Blume–Emery–Griffiths model on the rectangular lattice, with J₁, J₂, J₃, J₅, K₁ and D

The infinite rectangular lattice consists of the integer points (x, y), with metric R² = x² + 2y². Each site has a spin S = 0 or ±1, and H = Σ J SᵢSⱼ + Σ K Sᵢ²Sⱼ² + Σ D Sᵢ², counting each pair once, with couplings labelled by symmetry class.

class | R² | example | pairs per site
1 | 1 | (0,0) to (1,0) | 1
2 | 2 | (0,0) to (0,1) | 1
3 | 3 | (0,0) to (1,1) | 2
5 | 6 | (0,0) to (2,1) | 2

Bound the ground-state energy per site, E₀, for (J₁, J₂, J₃, J₅, K₁, D) = (4, 1, 1, 1, 4, 1), (3, −2, 1, 1, 2, 3), (3, 3, 1, −2, 1, 3), (4, −2, 3, 3, −4, 3), (3, −3, −1, 1, 2, 3), (3, 1, 2, 1, 2, 2) and (12, 6, 1, −3, 10, −3).

With spatial averages Q = ⟨S²⟩, C = ⟨SᵢSⱼ⟩ and X = ⟨Sᵢ²Sⱼ²⟩, the energy per site is E = J₁C₁ + J₂C₂ + 2J₃C₃ + 2J₅C₅ + K₁X₁ + DQ. An inequality that holds in every state of a small cluster can be averaged over all the cluster's symmetry images. That makes it a linear constraint on these moments in any configuration, periodic or not. Below, a, b, c, … are the values on a cluster's sites, in order, and brackets give the classes of their pairs. Each step adds a constraint that the last optimum violates, and minimizes E again. The steps were picked from a wider search, with the final certificate known.

For (4, 1, 1, 1, 4, 1), E = Q + 4C₁ + C₂ + 2C₃ + 2C₅ + 4X₁. Term by term, E ≥ −9 at the moments (Q, C₁, C₂, C₃, C₅, X₁) = (0, −1, −1, −1, −1, 0).
On the pair a (0,0), b (1,0) [in class 1], ab + a²b² ≥ 0 in all 3² states, so L₁ = C₁ + X₁ ≥ 0. It was −1 at the last optimum; now linear programming gives E ≥ −5 at (0, −1, −1, −1, −1, 1).
On (0,0), (1,1) [in class 3], a² + b² + 2ab ≥ 0 in all 3² states, so L₂ = Q + C₃ ≥ 0. It was −1; now E ≥ −4 at (1, −1, −1, −1, −1, 1).
On the triangle a (0,0), b (1,0), c (2,1) [ab in class 1; bc in 3; ac in 5], 2c² + ab + 2ac + 2bc + a²b² ≥ 0 in all 3³ states, so L₃ = 2Q + C₁ + 2C₃ + 2C₅ + X₁ ≥ 0. It was −2; now E ≥ −2 at (1, −1, −1, −1, 0, 1).
On (0,0), (1,0), (0,1) [ab in 1; ac in 2; bc in 3], a² + c² + ab + 2ac + bc ≥ 0 in all 3³ states, so L₄ = 2Q + C₁ + 2C₂ + C₃ ≥ 0. It was −2, but (1, 0, −1, 0, −1, 0) still reaches −2.
On the sites of L₁, −a² − b² + a²b² ≥ −1 in all 3² states, so L₅ = 1 − 2Q + X₁ ≥ 0. It was −1; now E ≥ −3/2 at (1, −1, −1/2, 0, −1, 1).
On the sites of L₃, a² + c² + ab + 2ac + bc ≥ 0 in all 3³ states, so L₆ = 2Q + C₁ + C₃ + 2C₅ ≥ 0. It was −1; now E ≥ −1 at (1/2, 0, −1/2, 0, −1/2, 0).
The certificate is E + 1 = (5/2)L₁ + (1/2)L₃ + (1/2)L₄ + L₅ + (1/2)L₆, in which no term is negative. From above, a search of periodic cells suggests S = −1 at (0,0); S = +1 at (0,1); otherwise S = 0, with periods (2,0), (0,2) (4-site cell). Per cell SᵢSⱼ sums to 0 over 4, −2 over 4, 0 over 8 and −4 over 8 pairs, which matches the optimum, so E₀ = −1.
Relative to the ordering energy (a uniformly random configuration’s energy minus this one’s), 22/9 + 1 = 31/9, the gap went 232%, 116%, 87%, 29%, 29%, 15%, 0, and dropping one constraint reopens it to 73% (L₁), 7.3% (L₃), 29% (L₄), 29% (L₅) or 15% (L₆). For general couplings the multipliers are (2J₁ − J₂ − 2J₅)/2 on L₁, (4J₃ − J₂ − 2J₅)/2 on L₃, J₂/2 on L₄, (J₂ + 2J₅ − D)/2 on L₅, (J₂ − 4J₃ + 4J₅)/2 on L₆ and (J₂ + 2J₅ + 2K₁ + D − 2J₁ − 4J₃)/2 on X₁. Varying J₃ alone, the proof holds for 3/4 ≤ J₃ ≤ 1.

For (3, −2, 1, 1, 2, 3), E = 3Q + 3C₁ − 2C₂ + 2C₃ + 2C₅ + 2X₁. With L₁ to L₆, E ≥ −2 at (0, −1, 1, 0, 1/2, 1).
On (0,0), (0,1) [in class 2], the integer N = a−b has ⟨N⟩ = 0 and ⟨N²⟩ = 2Q − 2C₂, so N(N−1) ≥ 0 gives L₇ = Q − C₂ ≥ 0. It was −1, but (1, −1, 1, −1, 0, 1) still reaches −2.
On the sites of L₃, b² + c² + ab + ac + 2bc ≥ 0 in all 3³ states, so L₈ = 2Q + C₁ + 2C₃ + C₅ ≥ 0. It was −1; now E ≥ −4/3 at (1, −1, 1, −1/3, −1/3, 1).
On the sites of L₄, a² + c² + ab − 2ac − bc ≥ 0 in all 3³ states, so L₉ = 2Q + C₁ − 2C₂ − C₃ ≥ 0. It was −2/3; now E ≥ −1 at (2/3, −1/3, 2/3, −1/3, −1/3, 1/3).
The certificate is E + 1 = L₁ + L₅ + (1/2)L₆ + L₇ + L₈ + (1/2)L₉. Take S = −1 where x ≡ 0 mod 3; S = +1 for 1; otherwise S = 0 (3-site cell). Per cell SᵢSⱼ sums to −1 over 3, 2 over 3, −2 over 6 and −2 over 6 pairs, which matches the optimum, so E₀ = −1.
Relative to the ordering energy, 26/9 + 1 = 35/9, the gap went 26%, 26%, 8.6%, 0, and dropping one constraint reopens it to 13% (L₁), 13% (L₅), 26% (L₈) or 8.6% (L₉). Dropping just L₆ or L₇ costs nothing. The simpler choice of S = −1 where x ≡ 0 mod 2; otherwise S = +1 (2-site cell) has moments (1, −1, 1, −1, 1, 1), so the certificate's nonzero term is L₆ = 2, and it lies (1/2)·2 = 1 above the lower bound.

For (3, 3, 1, −2, 1, 3), E = 3Q + 3C₁ + 3C₂ + 2C₃ − 4C₅ + X₁. With L₁ to L₉, E ≥ −5 at (1, −1, 0, −1, 1, 1).
On the sites of L₄, a² + b² + ab + ac + bc − a²b² ≥ 0 in all 3³ states, so L₁₀ = 2Q + C₁ + C₂ + C₃ − X₁ ≥ 0. It was −1; now E ≥ −22/5 at (3/5, −1/5, −1/5, −3/5, 1, 1/5).
On (0,0), (2,1) [in class 5], (a−b)(a−b−1) ≥ 0 gives L₁₁ = Q − C₅ ≥ 0. It was −2/5; now E ≥ −4 at (1, −1, −1, 1, 1, 1).
On the sites of L₃, a² + c² + ab − 2ac − bc ≥ 0 in all 3³ states, so L₁₂ = 2Q + C₁ − C₃ − 2C₅ ≥ 0. It was −2; now E ≥ −3 at (2/3, −1/3, −1/3, −1/3, 2/3, 1/3).
The certificate is E + 3 = (1/2)L₄ + 3L₅ + 2L₁₀ + 3L₁₁ + (1/2)L₁₂. Take S = −1 where x + 2y ≡ 0, 1 mod 4; otherwise S = +1 (4-site cell). Per cell SᵢSⱼ sums to 0 over 4, −4 over 4, 0 over 8 and 8 over 8 pairs, and the moments are (1, 0, −1, 0, 1, 1), so E₀ = −3.
Relative to the ordering energy, 22/9 + 3 = 49/9, the gap went 37%, 26%, 18%, 0, and dropping one constraint reopens it to 9.2% (L₄), 31% (L₅), 37% (L₁₀), 18% (L₁₁) or 18% (L₁₂). The simpler choice of S = −1 where x ≡ 0 mod 2; otherwise S = +1 (2-site cell) has moments (1, −1, 1, −1, 1, 1), so the certificate's nonzero term is L₄ = 2, and it lies (1/2)·2 = 1 above the lower bound.

For (4, −2, 3, 3, −4, 3), E = 3Q + 4C₁ − 2C₂ + 6C₃ + 6C₅ − 4X₁. With L₁ to L₁₂, E ≥ −11 at (1, −1/2, 1, −1/2, −1/2, 1).
On the sites of L₃, a² + b² + ab + ac + bc − a²b² ≥ 0 in all 3³ states, so L₁₃ = 2Q + C₁ + C₃ + C₅ − X₁ ≥ 0. It was −1/2, but (1, 1, 1, −1, −1, 1) still reaches −11.
On the sites of L₄, a² + c² − ab − 2ac + bc ≥ 0 in all 3³ states, so L₁₄ = 2Q − C₁ − 2C₂ + C₃ ≥ 0. It was −2; now E ≥ −9 at (1, 0, 1, 0, −1, 1).
The certificate is E + 9 = L₆ + 4L₁₃ + L₁₄ + 9(1 − Q). Take S = −1 where x ≡ 0, 1 mod 4; otherwise S = +1 (4-site cell). Per cell SᵢSⱼ sums to 0 over 4, 4 over 4, 0 over 8 and −8 over 8 pairs, which matches the optimum, so E₀ = −9.
Relative to the ordering energy, 2/9 + 9 = 83/9, the gap went 22%, 22%, 0, and dropping one constraint reopens it to 22% (L₁₃) or 22% (L₁₄). Dropping just L₆ costs nothing. The simpler choice of S = −1 where x ≡ 0 mod 2; otherwise S = +1 (2-site cell) has moments (1, −1, 1, −1, 1, 1), so the certificate's nonzero term is L₆ = 2, and it lies 2 above the lower bound.

For (3, −3, −1, 1, 2, 3), E = 3Q + 3C₁ − 3C₂ − 2C₃ + 2C₅ + 2X₁. With L₁ to L₁₄, E ≥ −5/2 at (1/2, 0, 0, 1, −1, 0).
On the sites of L₁₁, a² + b² + 2ab ≥ 0 in all 3² states, so L₁₅ = Q + C₅ ≥ 0. It was −1/2; now E ≥ −2 at (1, −1, 0, 1, −1, 1).
On the rectangle a (0,0), b (1,0), c (0,1), d (1,1) [ab, cd in 1; ac, bd in 2; ad, bc in 3], N = a+b−c−d has ⟨N⟩ = 0 and ⟨N²⟩ = 4Q + 4C₁ − 4C₂ − 4C₃, so N(N−1) ≥ 0 gives L₁₆ = Q + C₁ − C₂ − C₃ ≥ 0. It was −1; now E ≥ −1 at (1/2, 0, 1/2, 0, −1/2, 0).
The certificate is E + 1 = (1/3)L₃ + L₅ + (1/3)L₇ + (4/3)L₁₅ + (8/3)L₁₆ + (2/3)X₁. Take S = −1 where x ≡ 0 mod 4; S = +1 for 2; otherwise S = 0 (4-site cell). Per cell SᵢSⱼ sums to 0 over 4, 2 over 4, 0 over 8 and −4 over 8 pairs, which matches the optimum, so E₀ = −1.
Relative to the ordering energy, 26/9 + 1 = 35/9, the gap went 39%, 26%, 0, and dropping one constraint reopens it to 26% (L₅), 13% (L₁₅) or 26% (L₁₆). Dropping just L₃ or L₇ costs nothing. As C₁ = (1/3)L₃ − (2/3)L₇ − (2/3)L₁₅ + (2/3)L₁₆ − (1/3)X₁, any configuration within ε of E₀ has −2ε ≤ C₁ ≤ ε.

For (3, 1, 2, 1, 2, 2), E = 2Q + 3C₁ + C₂ + 4C₃ + 2C₅ + 2X₁. With L₁ to L₁₆, E ≥ −4/3 at (2/3, −1/3, −1/3, −1/3, −1/3, 1/3).
On the rectangle a (0,0), b (1,0), c (0,1), d (1,1), add these lines, whose means follow the arrows:
  a² + b² + c² + d² → 4Q
  2(ab + cd) → 4C₁
  2(ac + bd) → 4C₂
  2(ad + bc) → 4C₃
Over 3⁴ states the least sum is 0, so L₁₇ = Q + C₁ + C₂ + C₃ ≥ 0. It was −1/3; now E ≥ −1 at (1/2, 0, 0, −1/2, 0, 0).
The certificate is E + 1 = (1/2)L₁ + (1/2)L₃ + L₅ + L₈ + L₁₇. Take S = −1 at (0,0); S = +1 at (1,1); otherwise S = 0, with periods (2,0), (0,2) (4-site cell). Per cell SᵢSⱼ sums to 0 over 4, 0 over 4, −4 over 8 and 0 over 8 pairs, which matches the optimum, so E₀ = −1.
Relative to the ordering energy, 20/9 + 1 = 29/9, the gap went 10%, 0, and dropping one constraint reopens it to 7.8% (L₁), 5.2% (L₃), 31% (L₅), 10% (L₈) or 10% (L₁₇). For general couplings the multipliers are (2J₁ − J₂ − 2J₃)/2 on L₁, (J₂ − 2J₃ + 4J₅)/2 on L₃, (2J₃ − D)/2 on L₅, 2J₃ − J₂ − 2J₅ on L₈, J₂ on L₁₇ and (2J₃ + 2K₁ + D − 2J₁ − 4J₅)/2 on X₁. Varying K₁ alone, the proof holds for K₁ ≥ 2.

For (12, 6, 1, −3, 10, −3), E = −3Q + 12C₁ + 6C₂ + 2C₃ − 6C₅ + 10X₁. With L₁ to L₁₇, E ≥ −9 at (1, −1, −1, 1, 0, 1).
On the sites of L₃, a² + b² + ab − ac − bc − a²b² ≥ 0 in all 3³ states, so L₁₈ = 2Q + C₁ − C₃ − C₅ − X₁ ≥ 0. It was −1; now E ≥ −8 at (2/3, −1/3, −2/3, 1/3, 1/3, 1/3).
The certificate is E + 8 = 3L₁ + (1/2)L₄ + 8L₅ + (5/2)L₁₂ + 5L₁₇ + L₁₈. Take S = −1 where 2x + 3y ≡ 0, 1 mod 6; S = +1 for 3, 4; otherwise S = 0 (6-site cell). Per cell SᵢSⱼ sums to −2 over 6, −4 over 6, 4 over 12 and 4 over 12 pairs, which matches the optimum, so E₀ = −8.
Relative to the ordering energy, 22/9 + 8 = 94/9, the gap went 9.6%, 0, and dropping one constraint reopens it to 14% (L₁), 1.9% (L₄), 67% (L₅), 9.6% (L₁₂), 13% (L₁₇) or 9.6% (L₁₈). As X₁ = 1/3 + (2/3)L₁ + (1/3)L₄ − (1/3)L₅ + (1/3)L₁₂ − (2/3)L₁₇ − (2/3)L₁₈, any configuration within ε of E₀ has 1/3 − (2/3)ε ≤ X₁ ≤ 1/3 + (2/3)ε.

The searches whose results were kept took 0.1 s, with candidate clusters and inequalities already listed.